An exotic atom with one K⁻, two π⁻ and two μ⁻ around a charge 8

One K⁻, two π⁻ and two μ⁻, with masses rounded to 14/3, 4/3 and 1, move in the continuum around a fixed point charge, with Coulomb forces alone: H = Σ (pᵢ²/(2mᵢ) − 8/rᵢ) + Σ 1/rᵢⱼ. The π⁻ are bosons. The μ⁻ are spin-½ fermions. Bound the lowest energy E.

Final and intermediate bounds are rounded outwards (lower ones down, upper ones up). Gaps come from the printed bounds.

1. No repulsion. The 1s orbitals have exponents 112/3, 32/3 and 8 and energies −448/3, −128/3 and −32, so E ≥ −448/3 − 2·(128/3) − 2·32 = −896/3 ≥ −298.67.

2. Pair projections. By Cauchy–Schwarz, 1/rᵢⱼ is at least 1/⟨rᵢⱼ⟩ times the projector on both being in 1s. For 1s exponents a and b, ⟨r⟩ = 3/(2a) + 3/(2b) − (3a² + 7ab + 3b²)/(2(a + b)³). With lengths in units of 1/8:
K⁻π⁻: ⟨r⟩ = 3/(28/3) + 3/(8/3) − (3·(14/3)² + 7·(14/3)·(4/3) + 3·(4/3)²)/(2·6³) ≤ 1.183, and 8/1.183 ≥ 6.762
K⁻μ⁻: ⟨r⟩ = 3/(28/3) + 3/2 − (3·(14/3)² + 7·(14/3) + 3·1²)/(2·(17/3)³) ≤ 1.544, and 8/1.544 ≥ 5.181
π⁻π⁻: ⟨r⟩ = 35/(16·(4/3)) ≤ 1.641, and 8/1.641 ≥ 4.875
π⁻μ⁻: ⟨r⟩ = 3/(8/3) + 3/2 − (3·(4/3)² + 7·(4/3) + 3·1²)/(2·(7/3)³) ≤ 1.930, and 8/1.930 ≥ 4.145
μ⁻μ⁻: ⟨r⟩ = 35/16 ≤ 2.188, and 8/2.188 ≥ 3.656
Leaving 1s costs at least 112 for K⁻, 32 for π⁻ and 24 for μ⁻. The projectors commute, so it's enough to list the extra energy by how many of each species stay in 1s:
(1, 2, 2): 2·6.762 + 2·5.181 + 4.875 + 4·4.145 + 3.656 = 48.997
(1, 2, 1): 24 + 2·6.762 + 5.181 + 4.875 + 2·4.145 = 55.87
(1, 2, 0): 2·24 + 2·6.762 + 4.875 = 66.399
(1, 1, 2): 32 + 6.762 + 2·5.181 + 2·4.145 + 3.656 = 61.07
(0, 2, 2): 112 + 4.875 + 4·4.145 + 3.656 = 137.111
In all other cases the excitations alone cost more than the first row. The least is at (1, 2, 2), so E ≥ −896/3 + 48.997 ≥ −249.67.

3. A trial state. The orbital e^(−ar) has ⟨p²⟩ = a² and ⟨1/r⟩ = a, and repels e^(−br) by ab(a² + 3ab + b²)/(a + b)³. Use e^(−37r) for K⁻, e^(−9r) for π⁻ and e^(−6r) for μ⁻, with opposite spins for the two μ⁻.
K⁻: 37²/(28/3) − 8·37 ≤ −149.32
π⁻: 9²/(8/3) − 8·9 ≤ −41.62
μ⁻: 6²/2 − 8·6 = −30
K⁻π⁻: ⟨1/r⟩ = 37·9·(37² + 3·37·9 + 9²)/46³ ≤ 8.379
K⁻μ⁻: ⟨1/r⟩ = 37·6·(37² + 3·37·6 + 6²)/43³ ≤ 5.783
π⁻π⁻: ⟨1/r⟩ = 5·9/8 = 5.625
π⁻μ⁻: ⟨1/r⟩ = 9·6·(9² + 3·9·6 + 6²)/15³ = 4.464
μ⁻μ⁻: ⟨1/r⟩ = 5·6/8 = 3.75
E ≤ −149.32 − 2·41.62 − 2·30 + 2·8.379 + 2·5.783 + 5.625 + 4·4.464 + 3.75 ≤ −237.00.

Result: −249.67 ≤ E ≤ −237.00. The gap is 20.5% of the trial energy's rise above step 1, 61.67. The trial orbitals correspond to charges of about 7.93 for K⁻, 6.75 for π⁻ and 6.00 for μ⁻.

Second case. One K⁻, two π⁻ and two μ⁻, with masses rounded to 14/3, 4/3 and 1, move in the continuum around a fixed point charge, with Coulomb forces alone: H = Σ (pᵢ²/(2mᵢ) − 10/rᵢ) + Σ 1/rᵢⱼ.

1. No repulsion. The 1s orbitals have exponents 140/3, 40/3 and 10 and energies −700/3, −200/3 and −50, so E ≥ −700/3 − 2·(200/3) − 2·50 = −1400/3 ≥ −466.67.

2. Pair projections. With lengths in units of 1/10:
K⁻π⁻: ⟨r⟩ = 3/(28/3) + 3/(8/3) − (3·(14/3)² + 7·(14/3)·(4/3) + 3·(4/3)²)/(2·6³) ≤ 1.183, and 10/1.183 ≥ 8.453
K⁻μ⁻: ⟨r⟩ = 3/(28/3) + 3/2 − (3·(14/3)² + 7·(14/3) + 3·1²)/(2·(17/3)³) ≤ 1.544, and 10/1.544 ≥ 6.476
π⁻π⁻: ⟨r⟩ = 35/(16·(4/3)) ≤ 1.641, and 10/1.641 ≥ 6.093
π⁻μ⁻: ⟨r⟩ = 3/(8/3) + 3/2 − (3·(4/3)² + 7·(4/3) + 3·1²)/(2·(7/3)³) ≤ 1.930, and 10/1.930 ≥ 5.181
μ⁻μ⁻: ⟨r⟩ = 35/16 ≤ 2.188, and 10/2.188 ≥ 4.570
Leaving 1s costs at least 175 for K⁻, 50 for π⁻ and 37.5 for μ⁻.
(1, 2, 2): 2·8.453 + 2·6.476 + 6.093 + 4·5.181 + 4.570 = 61.245
(1, 2, 1): 37.5 + 2·8.453 + 6.476 + 6.093 + 2·5.181 = 77.337
(1, 1, 2): 50 + 8.453 + 2·6.476 + 2·5.181 + 4.570 = 86.337
(0, 2, 2): 175 + 6.093 + 4·5.181 + 4.570 = 206.387
In all other cases the excitations alone cost more than the first row. The least is at (1, 2, 2), so E ≥ −1400/3 + 61.245 ≥ −405.43.

3. A trial state. Use e^(−46r) for K⁻, e^(−11r) for π⁻ and e^(−8r) for μ⁻, with opposite spins for the two μ⁻.
K⁻: 46²/(28/3) − 10·46 ≤ −233.28
π⁻: 11²/(8/3) − 10·11 ≤ −64.62
μ⁻: 8²/2 − 10·8 = −48
K⁻π⁻: ⟨1/r⟩ = 46·11·(46² + 3·46·11 + 11²)/57³ ≤ 10.260
K⁻μ⁻: ⟨1/r⟩ = 46·8·(46² + 3·46·8 + 8²)/54³ ≤ 7.675
π⁻π⁻: ⟨1/r⟩ = 5·11/8 = 6.875
π⁻μ⁻: ⟨1/r⟩ = 11·8·(11² + 3·11·8 + 8²)/19³ ≤ 5.761
μ⁻μ⁻: ⟨1/r⟩ = 5·8/8 = 5
E ≤ −233.28 − 2·64.62 − 2·48 + 2·10.260 + 2·7.675 + 6.875 + 4·5.761 + 5 ≤ −387.73.

Result: −405.43 ≤ E ≤ −387.73. The gap is 22.4% of the trial energy's rise above step 1, 78.94. The trial orbitals correspond to charges of about 9.86 for K⁻, 8.25 for π⁻ and 8.00 for μ⁻.

Third case. One K⁻, two π⁻ and two μ⁻, with masses rounded to 14/3, 4/3 and 1, move in the continuum around a fixed point charge, with Coulomb forces alone: H = Σ (pᵢ²/(2mᵢ) − 20/rᵢ) + Σ 1/rᵢⱼ.

1. No repulsion. The 1s orbitals have exponents 280/3, 80/3 and 20 and energies −2800/3, −800/3 and −200, so E ≥ −2800/3 − 2·(800/3) − 2·200 = −5600/3 ≥ −1866.7.

2. Pair projections. With lengths in units of 1/20:
K⁻π⁻: ⟨r⟩ = 3/(28/3) + 3/(8/3) − (3·(14/3)² + 7·(14/3)·(4/3) + 3·(4/3)²)/(2·6³) ≤ 1.183, and 20/1.183 ≥ 16.90
K⁻μ⁻: ⟨r⟩ = 3/(28/3) + 3/2 − (3·(14/3)² + 7·(14/3) + 3·1²)/(2·(17/3)³) ≤ 1.544, and 20/1.544 ≥ 12.95
π⁻π⁻: ⟨r⟩ = 35/(16·(4/3)) ≤ 1.641, and 20/1.641 ≥ 12.18
π⁻μ⁻: ⟨r⟩ = 3/(8/3) + 3/2 − (3·(4/3)² + 7·(4/3) + 3·1²)/(2·(7/3)³) ≤ 1.930, and 20/1.930 ≥ 10.36
μ⁻μ⁻: ⟨r⟩ = 35/16 ≤ 2.188, and 20/2.188 ≥ 9.14
Leaving 1s costs at least 700 for K⁻, 200 for π⁻ and 150 for μ⁻.
(1, 2, 2): 2·16.90 + 2·12.95 + 12.18 + 4·10.36 + 9.14 = 122.46
(1, 2, 1): 150 + 2·16.90 + 12.95 + 12.18 + 2·10.36 = 229.65
(1, 1, 2): 200 + 16.90 + 2·12.95 + 2·10.36 + 9.14 = 272.66
(0, 2, 2): 700 + 12.18 + 4·10.36 + 9.14 = 762.76
In all other cases the excitations alone cost more than the first row. The least is at (1, 2, 2), so E ≥ −5600/3 + 122.46 ≥ −1744.3.

3. A trial state. Use e^(−93r) for K⁻, e^(−25r) for π⁻ and e^(−18r) for μ⁻, with opposite spins for the two μ⁻.
K⁻: 93²/(28/3) − 20·93 ≤ −933.3
π⁻: 25²/(8/3) − 20·25 ≤ −265.6
μ⁻: 18²/2 − 20·18 = −198
K⁻π⁻: ⟨1/r⟩ = 93·25·(93² + 3·93·25 + 25²)/118³ ≤ 23.00
K⁻μ⁻: ⟨1/r⟩ = 93·18·(93² + 3·93·18 + 18²)/111³ ≤ 17.14
π⁻π⁻: ⟨1/r⟩ = 5·25/8 ≤ 15.63
π⁻μ⁻: ⟨1/r⟩ = 25·18·(25² + 3·25·18 + 18²)/43³ ≤ 13.02
μ⁻μ⁻: ⟨1/r⟩ = 5·18/8 = 11.25
E ≤ −933.3 − 2·265.6 − 2·198 + 2·23.00 + 2·17.14 + 15.63 + 4·13.02 + 11.25 ≤ −1701.2.

Result: −1744.3 ≤ E ≤ −1701.2. The gap is 26.0% of the trial energy's rise above step 1, 165.5. The trial orbitals correspond to charges of about 19.9 for K⁻, 18.8 for π⁻ and 18.0 for μ⁻. Each particle outside 1s adds at least 107 in step 2, where (1, 2, 1) is the cheapest of all cases, so their mean number in the ground state is at most 43.1/107 ≤ 0.41.